Testing a 2-RDM bound against second-order perturbation theory: 10 electrons in 8 orbitals of formyl cyanide

Formyl cyanide (C₂HNO, SMILES O=CC#N, with its heavy atoms numbered from the left). It lies in the xy plane. Bond lengths in Å: O–C2 1.20; C2–C3 1.45; C3–N 1.15. We keep 10 electrons in 8 localized RHF/6-31G orbitals, and freeze the other 18. Filled in the mean field: 1 = σ(C2–C3), 2 = sp(O), 3 = πz(O–C2), 4 = p(O), 5 = πz(C3–N). Empty: 6 = πz*(O–C2), 7 = πz*(C3–N), 8 = σ*(C2–C3).

H = Σ h_pq E_pq + ½ Σ (pq|rs)(E_pq E_rs − δ_qr E_ps), where E_pq = a_p†a_q + b_p†b_q, and a and b annihilate up and down electrons. Our bounds are for this finite model, defined by these rounded integrals, with h_pq = h_qp, (pq|rs) = (qp|rs) = (rs|pq) and all others zero. Repulsion integrals under 15 were replaced by their mean field. All energies are in millihartree.
h11 = −4251, h22 = −5053, h33 = −4469, h44 = −4756, h55 = −2954, h66 = −4000, h77 = −2621, h88 = −3327, h12 = 21, h14 = 82, h18 = −166, h28 = −19, h35 = −104, h36 = −526, h37 = 185, h48 = −164, h56 = 147, h57 = −406, h67 = 136
(11|11) = 719, (11|22) = 262, (11|33) = 358, (11|44) = 300, (11|55) = 393, (11|66) = 429, (11|77) = 417, (11|88) = 664, (22|22) = 886, (22|33) = 570, (22|44) = 722, (22|55) = 172, (22|66) = 504, (22|77) = 177, (22|88) = 301, (33|33) = 559, (33|44) = 567, (33|55) = 213, (33|66) = 532, (33|77) = 219, (33|88) = 395, (44|44) = 760, (44|55) = 190, (44|66) = 506, (44|77) = 196, (44|88) = 342, (55|55) = 509, (55|66) = 240, (55|77) = 525, (55|88) = 374, (66|66) = 562, (66|77) = 247, (66|88) = 470, (77|77) = 564, (77|88) = 397, (88|88) = 670
(15|15) = 26, (16|16) = 22, (17|17) = 33, (18|18) = 152, (23|23) = 64, (24|24) = 108, (26|26) = 56, (34|34) = 25, (36|36) = 169, (46|46) = 16, (48|48) = 24, (57|57) = 158, (68|68) = 27, (78|78) = 23
(11|18) = −16, (11|35) = 28, (11|36) = −95, (11|48) = −48, (11|57) = 123, (11|67) = 25, (22|18) = 42, (22|28) = 19, (22|36) = 213, (22|37) = −47, (22|48) = 86, (22|56) = −33, (22|57) = 29, (22|67) = −24, (33|18) = 71, (33|36) = 85, (33|37) = −41, (33|48) = 33, (33|56) = −38, (33|57) = 40, (44|18) = 49, (44|36) = 169, (44|37) = −45, (44|48) = 79, (44|56) = −33, (44|57) = 35, (44|67) = −18, (55|18) = −78, (55|36) = −36, (55|37) = 30, (55|48) = −26, (55|56) = 41, (55|57) = −22, (66|18) = 93, (66|35) = 18, (66|37) = −35, (66|56) = −41, (66|57) = 51, (77|14) = 16, (77|18) = −90, (77|36) = −36, (77|37) = 33, (77|48) = −28, (77|56) = 41, (77|57) = −32, (88|18) = 17, (88|35) = 26, (88|36) = −93, (88|48) = −43, (88|57) = 112, (88|67) = 27
(13|16) = −16, (13|68) = −17, (14|18) = −21, (15|17) = 28, (15|58) = −15, (15|78) = −22, (16|68) = 22, (17|58) = −19, (17|78) = −26, (18|36) = −32, (18|37) = −15, (18|56) = −29, (18|57) = −36, (23|26) = 57, (24|28) = 25, (34|46) = 18, (35|36) = −18, (35|57) = 19, (36|37) = −15, (36|48) = 48, (36|67) = −21, (38|68) = −15, (57|67) = 20, (58|78) = 17

To see why a bound on the energy E of the lowest singlet is loose, we weaken the correlation. Let F = Σ ε_p n_p, where ε is the diagonal of the Fock matrix, and replace H by F + λ(H − F). Does the bound get the energy right to second order in λ, and which conditions make it do so? The variational 2-RDM (two-electron reduced density matrix) lower bound, or bootstrap, is a semidefinite program. Its unknowns are the one- and two-body moments (expectation values), and it minimizes ⟨H⟩ under conditions that the true state meets. The moments that it finds, the minimizer, need not be those of any state. They can be taken real, and averaged over spin rotations and the changes of orbitals' signs that leave H unchanged. We start with the sum rules ⟨N⟩ = 10, ⟨E_pq N⟩ = 10⟨E_pq⟩ and ⟨S²⟩ = 0, and with ⟨O†O⟩ ≥ 0 for every O that removes two electrons (the P condition), adds two (Q) or moves one (G). At each step we try further conditions, shortlist them by their results, and from that list keep the cheapest that gains at least half as much as the best, as λ → 0 when we aim at weak coupling and otherwise at λ = 1. But if we aim at weak coupling and some get the second order right, we keep the cheapest of those.

For orbital 1, say, α1 = a1†a1, β1 = b1†b1, α1′ = 1 − α1, n1 = E11, m1 = 2 − n1, S1 is its spin, and z1, s1 and d1 project on zero, single and double occupation. A configuration lists the number of electrons in each orbital. The upper bound comes from a trial state, here the lowest singlet eigenvector, at −25079.800. Its main configurations, with their weights rounded down, are 22222000 91.1%, 22022200 3.8%, 22220020 3.0%, 02222002 0.41%, 22112101 0.28%, 22122100 0.21%. Numbers are computed in floating point unless they are called proved. Proved bounds are rounded outwards. Unproved energies and gains can be off by 1 in their last digit, as we round them so that they add up. Working uses the printed numbers, an expectation value given without working uses the unrounded moments, and a 0 may be a small number rounded.

The ε_p = h_pp + Σ_i [2(pp|ii) − (pi|pi)], summed over filled i, are −932, −887, −583, −571, −535, 159, 256 and 649. The mean-field determinant has ⟨H⟩ = −24991.
Second-order perturbation theory lowers the energy by λ² times the sum over excitations of a squared matrix element divided by the rise in F. That is 169²/1484 ≈ 19.25 for 33→66, 158²/1582 ≈ 15.78 for 55→77, 152²/3162 ≈ 7.31 for 11→88, 4·48²/1962 ≈ 4.70 for 34→68, 4·32²/2323 ≈ 1.76 for 13→68, 4(19² − (−19)·(−36) + 36²)/2372 ≈ 1.64 for 15→78, 56²/2092 ≈ 1.50 for 22→66, 4·29²/2275 ≈ 1.48 for 15→68 and 1.79 for the rest, which add up to 55.21.

At λ = 1, ½ and ¼, the lowest singlet's energy less the determinant's, divided by λ², is −88.800, −67.159 and −60.411. The gaps that P, Q and G leave, divided by λ², are 8.959, 4.982 and 4.153. Their limit as λ → 0 comes from another semidefinite program, for the first- and second-order changes in the moments, and is 3.797. It isn't zero, so P, Q and G get even the second-order energy wrong.

Step 1. We aim at weak coupling, and look at λ = ¼, with the lowest eigenvector there as the trial state. We show a few of the moments, rounded, in units of 10⁻⁵. We mostly pick ones that differ a lot from the trial state's, or that a test below depends on.
moment | meaning | trial state | minimizer
z1 | σ(C2–C3) empty | 19 | 25
m3n7 | holes in πz(O–C2) times electrons in πz*(C3–N) | 5 | 122
n6n7 | electrons in πz*(O–C2) times electrons in πz*(C3–N) | 3 | 117
S1·S4 | spin correlation of σ(C2–C3) and p(O) | 0 | 5
S1·S8 | spin correlation of σ(C2–C3) and σ*(C2–C3) | −10 | −14
E63E84 | electrons from πz(O–C2) to πz*(O–C2) and from p(O) to σ*(C2–C3) | −2485 | −2871
E81E65 | electrons from σ(C2–C3) to σ*(C2–C3) and from πz(C3–N) to πz*(O–C2) | 1311 | 2035
Against the trial state, the minimizer changes the terms of H that move no electrons by +0.274. Among the others, it saves most on moving two electrons from σ(C2–C3) and πz(C3–N) to πz*(O–C2) and σ*(C2–C3) (−0.105), then two electrons from πz(O–C2) and p(O) to πz*(O–C2) and σ*(C2–C3) (−0.093), then two electrons from σ(C2–C3) and πz(C3–N) to πz*(C3–N) and σ*(C2–C3) (−0.075).
With K = n6 + n7 + n8 electrons excited, ⟨K(K − 1)⟩/⟨K⟩ would be 1 for double excitations alone. It is 1.00 in the trial state and 1.77 in the minimizer, whose excitations come in larger bunches.

To leading order, a double excitation's probability is the square of its amplitude, the moment that moves two electrons from given filled to given empty spin orbitals. So the sum of those squares, divided by half the number of excited electrons, should be at most 1 to that order. It is 0.996 in the trial state and 1.083 in the minimizer, which gets more amplitude than it pays for in excited electrons.

To find the numbered tests, we scan thousands of simple inequalities at the minimizer, and pick a few that it breaks, favouring short ones with a large estimated gain.

(1) W = S1·S8 − S1·S4 vanishes unless σ(C2–C3) has an unpaired electron. If only orbital 8 has one too, W ≥ −¾, and if only 4 has, W ≥ −¼. If both have, W is 0 in the quartet and ±½√3 in the doublets. So, rounding down, W ≥ −⅞ s1.
⟨⅞ s1 + S1·S8 − S1·S4⟩ = ⅞(14) + (−14) − 5 = −6.75, which is impossible. The trial state gives 3.6. Mixing in 6.75/10.35 ≈ 65% of the trial state would repair it, so alone it can close at most that much of the gap.

(2) The spin of σ*(C2–C3) can couple to σ(C2–C3) only while that holds one electron, and S1·S8 is −¾ in a singlet and ¼ in a triplet. So S1·S8 ≥ −¾ s1.
⟨¾ s1 + S1·S8⟩ = ¾(14) + (−14) = −3.5, which is impossible. The trial state gives 1.7.

Erdahl's T1 condition is ⟨O†O + OO†⟩ ≥ 0 for any sum O of products of three annihilators. The three-body terms cancel. T2 is like T1, but for products of a creator followed by two annihilators. T2′ extends T2 by letting each of its two squares add its own single annihilators, on any of the same orbitals, to O. Three sets in braces give the orbitals for each of O's three factors. Doublet or quartet limits O to that spin. Three-positivity is ⟨O†O⟩ ≥ 0 for every O with terms of degree one and three, with the three-body moments as new unknowns.
A condition's cost is its number of Lagrange multipliers: one for an equation or inequality, and r(r + 1)/2 for each spin block with r rows, which makes 6304 for P, Q and G.
Several candidates are chosen in advance, with each factor on all the filled or all the empty orbitals. They include two blocks of T2′ that we already expect, together, to get the second order right. To search for good orbitals for another condition, we estimate the gains of many choices at the λ that we look at, solve with up to three of the most promising, and list the best at that λ. Other candidates may just take the orbitals of a numbered test. In all we solve with 16 conditions, and list 13.
condition | cost | gap/λ² at 1 | at ½ | at ¼ | as λ → 0
(1) alone | 1 | 8.916 | 4.781 | 3.891 | 3.481
(2) for every choice of orbitals | 56 | 8.915 | 4.764 | 3.864 | 3.431
quartet T2 on {1,5,7,8}†{1,6,7,8}{5,6,7,8} | 820 | 6.921 | 3.199 | 2.433 | 2.117
three-positivity on {1,4,8} | 1094 | 7.875 | 4.125 | 3.305 | 2.882
T1 on {1,2,3,4,5}{6,7,8}{6,7,8} | 1155 | 8.097 | 4.559 | 3.842 | 3.564
T2 on {1,2,3,4,5}†{6,7,8}{6,7,8} | 1155 | 8.959 | 4.982 | 4.153 | 3.797
T2′ on {1,2,3,4,5}†{6,7,8}{6,7,8} | 2011 | 7.637 | 2.986 | 1.804 | 1.119
T2 on {1,5,6,7,8}†{1,8}{1,5,7,8} | 2155 | 6.078 | 2.939 | 2.228 | 1.929
T2′ on {1,5,6,7,8}†{1,5,7}{5,7,8} | 3705 | 5.897 | 2.761 | 2.084 | 1.819
T2′ on {6,7,8}†{1,2,3,4,5}{1,2,3,4,5} | 4651 | 6.904 | 2.483 | 1.261 | 0.408
T2′ on {1,2,3,4,5}†{6,7,8}{6,7,8} plus T2′ on {6,7,8}†{1,2,3,4,5}{1,2,3,4,5} | 6662 | 6.018 | 1.698 | 0.728 | 0.000
T2 on {1,2,3,4,5}†{1,2,3,4,5}{6,7,8} | 14175 | 7.168 | 3.241 | 2.410 | 2.005
doublet T1 | 14196 | 3.171 | 1.507 | 1.363 | 1.527
The cheapest that gets the second order right, to these digits, is T2′ on {1,2,3,4,5}†{6,7,8}{6,7,8} plus T2′ on {6,7,8}†{1,2,3,4,5}{1,2,3,4,5}. We keep T2′ on {1,2,3,4,5}†{6,7,8}{6,7,8} plus T2′ on {6,7,8}†{1,2,3,4,5}{1,2,3,4,5}.

Step 2. We aim at full strength, and look at λ = 1. The unit is now 10⁻⁴.
moment | meaning | trial state | minimizer
d8 | σ*(C2–C3) doubly occupied | 47 | 73
m4n8 | holes in p(O) times electrons in σ*(C2–C3) | 40 | 159
m5n6 | holes in πz(C3–N) times electrons in πz*(O–C2) | 93 | 469
n6n7 | electrons in πz*(O–C2) times electrons in πz*(C3–N) | 92 | 479
E63E84 | electrons from πz(O–C2) to πz*(O–C2) and from p(O) to σ*(C2–C3) | −1029 | −1279
Against the trial state, the minimizer changes the terms of H that move no electrons by +14.37. Among the others, it saves most on moving two electrons from πz(O–C2) and p(O) to πz*(O–C2) and σ*(C2–C3) (−2.40), then an electron from σ(C2–C3) to σ*(C2–C3) (−2.17), then an electron from p(O) to σ*(C2–C3) (−1.64).
⟨K(K − 1)⟩/⟨K⟩ is 1.78, against 1.08 in the trial state.

(3) This tests the spins and occupations of σ(C2–C3), p(O) and σ*(C2–C3) with the T2 operators u = b8†a4a8 and v = b1†a1a4, writing (u,v) for ⟨u†v + vu†⟩.
(u,u) = ⟨α4α8β8′ + α4′α8′β8⟩ = ⟨α8 − α4′α8 + α4′β8 − α8β8⟩ = 104 − 56 + 23 − 73 = −2, which is already impossible
(v,v) = ⟨α1β1′α4 + α1′β1α4′⟩ = ⟨β1′ − α1′β1′ + α1′α4′ − β1′α4′⟩ = 92 − 70 + 33 − 30 = 25
(u,v) = ⟨a1†b8†b1a8⟩ = 13
For O = 2u − v, (O,O) = 4(−2) + 25 − 4(13) = −35, which is impossible. The trial state gives 48.

(4) X = α1′ + α4′ − α8 takes integer values, so X(X − 1) ≥ 0.
⟨½X(X − 1)⟩ = ⟨α8 + α1′α4′ − α1′α8 − α4′α8⟩ = 104 + 33 − 90 − 56 = −9, which is impossible. The trial state gives 4.

Braces limit O to some orbitals. We can ask that a few orbitals have a positive reduced density matrix, with only the electron numbers and spins that the other orbitals can complete. Its higher moments are new unknowns, shared with any other condition on those orbitals.
We solve with 9 conditions, and list 8.
condition | cost | gap/λ² at 1 | at ½ | at ¼ | as λ → 0
(4) for every choice of orbitals | 56 | 5.850 | 1.686 | 0.723 | 0.000
(3) for every choice of orbitals | 336 | 5.940 | 1.688 | 0.721 | 0.000
density matrix of {1,5,7,8} | 902 | 4.470 | 1.326 | 0.573 | 0.000
T1 on {1,2,3,4,5}{6,7,8}{6,7,8} | 1155 | 5.735 | 1.627 | 0.699 | 0.000
T1 on {1,3,5,6,7,8} | 2695 | 3.561 | 1.016 | 0.447 | 0.000
quartet T2 on {1,3,5,6,7,8} | 4095 | 3.774 | 0.907 | 0.387 | 0.000
T2 on {6,7,8}†{1,2,3,4,5}{6,7,8} | 5130 | 5.616 | 1.615 | 0.693 | 0.000
T2 on {1,2,3,4,5}†{1,2,3,4,5}{6,7,8} | 14175 | 5.536 | 1.570 | 0.670 | 0.000
We keep the density matrix of {1,5,7,8}.

Step 3. We aim at full strength, and look at λ = 1.
moment | meaning | trial state | minimizer
m1n8 | holes in σ(C2–C3) times electrons in σ*(C2–C3) | 215 | 272
m4n8 | holes in p(O) times electrons in σ*(C2–C3) | 40 | 122
m5n6 | holes in πz(C3–N) times electrons in πz*(O–C2) | 93 | 481
n6n7 | electrons in πz*(O–C2) times electrons in πz*(C3–N) | 92 | 505
E63E84 | electrons from πz(O–C2) to πz*(O–C2) and from p(O) to σ*(C2–C3) | −1029 | −1215
Against the trial state, the minimizer changes the terms of H that move no electrons by +10.89. Among the others, it saves most on moving two electrons from πz(O–C2) and p(O) to πz*(O–C2) and σ*(C2–C3) (−1.79), then an electron from p(O) to σ*(C2–C3) (−1.55), then an electron from πz(O–C2) to πz*(O–C2) (−1.55).
⟨K(K − 1)⟩/⟨K⟩ is 1.69, against 1.08 in the trial state.

(5) X = α1′ + α2′ + α4′ − β2′ − α8 takes integer values, so X(X − 1) ≥ 0.
⟨½X(X − 1)⟩ = ⟨β2′ + α8 + α1′α2′ − α1′β2′ + α1′α4′ − α1′α8 − α2′β2′ + α2′α4′ − β2′α4′ − α2′α8 + β2′α8 − α4′α8⟩ = 8 + 95 + 2 − 2 + 17 − 75 − 8 + 0 − 0 − 0 + 0 − 46 = −9, which is impossible. The trial state gives 4. So alone it can close at most 9/13 ≈ 69% of the gap.

(6) X = m1 + m4 − n8, or 4 less the electrons in σ(C2–C3), p(O) and σ*(C2–C3), takes integer values, so X² ≥ X.
⟨X⟩ = ⟨m1 + m4 − n8⟩ = 168 + 97 − 190 = 75
⟨X²⟩ = ⟨m1 + m4 + n8 + 2 z1 + 2 z4 + 2 d8 + 2 m1m4 − 2 m1n8 − 2 m4n8⟩ = 168 + 97 + 190 + 2(59) + 2(9) + 2(59) + 2(60) − 2(272) − 2(122) = 41
⟨½X(X − 1)⟩ = ½(41) − ½(75) = −17, which is impossible. The trial state gives 4.5. So alone it can close at most 17/21.5 ≈ 79% of the gap.

We solve with 8 conditions, and list 7.
condition | cost | gap/λ² at 1 | at ½ | at ¼ | as λ → 0
(5) alone | 1 | 4.366 | 1.310 | 0.569 | 0.000
(6) alone | 1 | 4.405 | 1.318 | 0.572 | 0.000
density matrix of {3,5,6,7} | 902 | 3.231 | 0.670 | 0.253 | 0.000
T1 on {1,2,3,4,5}{6,7,8}{6,7,8} | 1155 | 4.354 | 1.309 | 0.564 | 0.000
T2 on {6,7,8}†{1,2,3,4,5}{6,7,8} | 5130 | 4.387 | 1.292 | 0.555 | 0.000
quartet T2 on {1,3,5,6,8}†{1,4,5,6,7,8}{3,4,5,6,7,8} | 5565 | 3.195 | 0.856 | 0.374 | 0.000
T2 on {3,5,6,7,8}†{3,6,7}{1,5,6,7,8} | 10345 | 3.477 | 0.886 | 0.380 | 0.000
We keep the density matrix of {3,5,6,7}.

Step 4. We aim at full strength, and look at λ = 1. The unit is now 10⁻⁵.
moment | meaning | trial state | minimizer
m4 | holes in p(O) | 397 | 870
m1n6 | holes in σ(C2–C3) times electrons in πz*(O–C2) | 313 | 1418
m4n8 | holes in p(O) times electrons in σ*(C2–C3) | 399 | 1111
n6n8 | electrons in πz*(O–C2) times electrons in σ*(C2–C3) | 632 | 1663
E63E84 | electrons from πz(O–C2) to πz*(O–C2) and from p(O) to σ*(C2–C3) | −10289 | −11757
Against the trial state, the minimizer changes the terms of H that move no electrons by +8.41. Among the others, it saves most on moving two electrons from πz(O–C2) and p(O) to πz*(O–C2) and σ*(C2–C3) (−1.41), then an electron from πz*(O–C2) to πz*(C3–N) (−1.32), then an electron from p(O) to σ*(C2–C3) (−1.18).
⟨K(K − 1)⟩/⟨K⟩ is 1.32, against 1.08 in the trial state.

(7) This tests the amplitude for moving two electrons from p(O) and πz*(O–C2) to πz(O–C2) and σ*(C2–C3) with the T2 operators u = a6†a1a8, v = b8†b6a8 and w = a3†a1a4.
(u,u) = ⟨α1α6′α8 + α1′α6α8′⟩ = ⟨α8 + α1′α6 − α1′α8 − α6α8⟩ = 912 + 347 − 721 − 448 = 90
(v,v) = ⟨β6α8β8′ + β6′α8′β8⟩ = ⟨β8 + β6α8 − β6β8 − α8β8⟩ = 912 + 383 − 448 − 597 = 250
(w,w) = ⟨α1α3′α4 + α1′α3α4′⟩ = ⟨α3′ − α1′α3′ + α1′α4′ − α3′α4′⟩ = 4809 − 190 + 167 − 160 = 4626
(u,v) = ⟨a6†b6†b8a1⟩ = −112
(u,w) = ⟨a3†a8†a6a4⟩ = −678
(v,w) = 0
For O = 6u + 2v + w, (O,O) = 36(90) + 4(250) + 4626 + 24(−112) + 12(−678) + 4(0) = −1958, which is impossible. The trial state gives 4035.

(8) X = α1′ + β2′ + α4′ − α2′ − α8 takes integer values, so X(X − 1) ≥ 0.
⟨½X(X − 1)⟩ = ⟨α2′ + α8 − α1′α2′ + α1′β2′ + α1′α4′ − α1′α8 − α2′β2′ − α2′α4′ + β2′α4′ + α2′α8 − β2′α8 − α4′α8⟩ = 87 + 912 − 53 + 55 + 167 − 721 − 86 − 2 + 2 + 5 − 6 − 408 = −48, which is impossible. The trial state gives 41.

We solve with 9 conditions, and list 8.
condition | cost | gap/λ² at 1 | at ½ | at ¼ | as λ → 0
(7) with any coefficients | 6 | 3.202 | 0.670 | 0.253 | 0.000
density matrix of {1,2,4,8} | 902 | 2.998 | 0.598 | 0.220 | 0.000
T1 on {1,2,3,4,5}{6,7,8}{6,7,8} | 1155 | 3.204 | 0.670 | 0.253 | 0.000
T1 on {1,2,3,4,5}{1,2,3,4,5}{6,7,8} | 3315 | 3.044 | 0.651 | 0.252 | 0.000
T2 on {6,7,8}†{1,2,3,4,5}{6,7,8} | 5130 | 3.225 | 0.670 | 0.253 | 0.000
three-positivity on {1,4,6,8} | 5732 | 2.826 | 0.566 | 0.194 | 0.000
quartet T2 on {1,3,4,5,6,7,8} | 10878 | 2.271 | 0.468 | 0.165 | 0.000
all of T1 | 15792 | 2.203 | 0.479 | 0.188 | 0.000
We keep quartet T2 on {1,3,4,5,6,7,8}.

At λ = 1 the gap is now 2.271, and the error in the second-order energy has gone from 3.797 to 0.000. Leaving out each addition in turn would lose 0.290, 0.277, 0.375 and 0.960 at λ = 1. For comparison, P, Q and G would leave 3.094 with all of T1 at a cost of 15792, or 0.223 with all of T2′ at a cost of 164856.

For the conditions that we kept, the Lagrange multipliers write H as a constant plus terms with nonnegative expectation values (a sum-of-squares certificate, too long to print). Rounding them and the trial state, checking in exact arithmetic and rounding the result outwards proves −25082.072 ≤ E ≤ −25079.799.
Evaluating the certificate in the trial state shows where the remaining gap is, rounded so as to add up: 0.049 in P, 0.221 in Q, 0.707 in G, 0.355 in T2′ on {1,2,3,4,5}†{6,7,8}{6,7,8} plus T2′ on {6,7,8}†{1,2,3,4,5}{1,2,3,4,5}, 0.182 in the density matrix of {1,5,7,8}, 0.278 in the density matrix of {3,5,6,7} and 0.479 in quartet T2 on {1,3,4,5,6,7,8}.